Two fermions and an impurity in a one-dimensional trap

Two identical fermions A of mass 1 and an atom B of mass 1 move on a continuous line, each in a harmonic trap with ħ = ω = 1. Pairs repel by gδ(x − x′), with g(AB) = 2. E is the lowest level of odd parity of the internal motion, without the centre of mass's ½.

Bounds are rounded outwards (lower ones down, upper ones up); a tiny safety margin can shift even round values. Gaps come from the printed numbers.

In mass-scaled coordinates this is a plane oscillator, where a pair of reduced mass μ makes a δ line of strength γ = g√μ: 2√(1/2) = 1.4142 for AB. Each ordering fills a wedge of angle φ, with cos²φ = (1/2) × (1/2)/1² = 1/4 (60.00°) for AAB and cos²φ = (1/2) × (1/2)/1² = 1/4 (60.00°) for ABA. Free levels are 2, 4, 4, 6, 6, 6, 8, 8, …, and hard cores on all three pairs give 1 + 180°/60.00° in AAB, so 2 ≤ E ≤ 4.

In the free state with (0, 1) quanta along and across AA, √π V = 2 × 1.4142 × 3/4 ≈ 2.121, so first order estimates 2 + 2.121/√π = 3.197.

Weinstein weakens each line by letting it act on only n Hermite modes. With G their free resolvent, each negative eigenvalue of 1/γ + G(ε) is a level lifted above ε. Take ε = 2.81 and the mode x exp(−x²/2), which leaves 1.31 for the motion across. On one line G = Γ(−0.405)/2Γ(0.095) = −0.1846. Between lines whose directions differ by θ, √π G = Σⱼ C(2j, j) 4⁻ʲ cos²ʲ⁻¹θ (cos²θ − 2j sin²θ)/(2j + 2 − ε):
AB and the other AB, θ = 180° − 60.00°: −√(1/4) × [−1/0.81 − (5/8)/1.19 − (33/128)/3.19 − (85/1024)/5.19 − 0.0246/7.19 + …], so the whole series gives G = 0.5250.
On the normalized difference of the AB modes, 1/γ + G = 0.7071 − 0.1846 − 0.5250 ≈ −0.0025. Of one free level under 2.81, none can stay, so E ≥ 2.81. At 2.86, 0.064 lifts zero of one, too few.

Rayleigh–Ritz with polynomials in each wedge's polar coordinates gives upper bounds. Gaps are relative to the shift from 2, about 0.826.
n | trial functions | lower | upper | gap | time
1 | 4 | 2.81 | 2.97 | 19% | 50 ms
2 | 12 | 2.8241 | 2.8262 | 0.25% | 50 ms
4 | 40 | 2.82535 | 2.82554 | 0.023% | 60 ms
8 | 84 | 2.825504 | 2.825530 | 0.0031% | 70 ms
16 | 180 | 2.8255254 | 2.8255294 | 0.00048% | 0.12 s
32 | 288 | 2.82552872 | 2.82552937 | 7.9×10⁻⁵% | 0.25 s
So 2.82552872 ≤ E ≤ 2.82552937.

The same methods enclose the other low levels of this symmetry.
level | free | bounds (lower at n = 8) | all cores hard
second | 4 | [4.000000, 4.000001] | 1 + 180°/60.00° ≈ 4.000 in ABA
third | 4 | [4.735559, 4.735638] | 3 + 180°/60.00° ≈ 6.000 in AAB
fourth | 6 | [6.000000, 6.000001] | 3 + 180°/60.00° ≈ 6.000 in ABA
fifth | 6 | [6.427553, 6.427557] | 1 + 360°/60.00° ≈ 7.000 in AAB
sixth | 6 | [6.67661, 6.67679] | 5 + 180°/60.00° ≈ 8.000 in AAB

Scaling all couplings:
g(AB) | lower at n = 16 | upper
0.2 | 2.1150592 | 2.1150593
1 | 2.4935153 | 2.4935164
4 | 3.2141807 | 3.2141899
20 | 3.804421 | 3.804434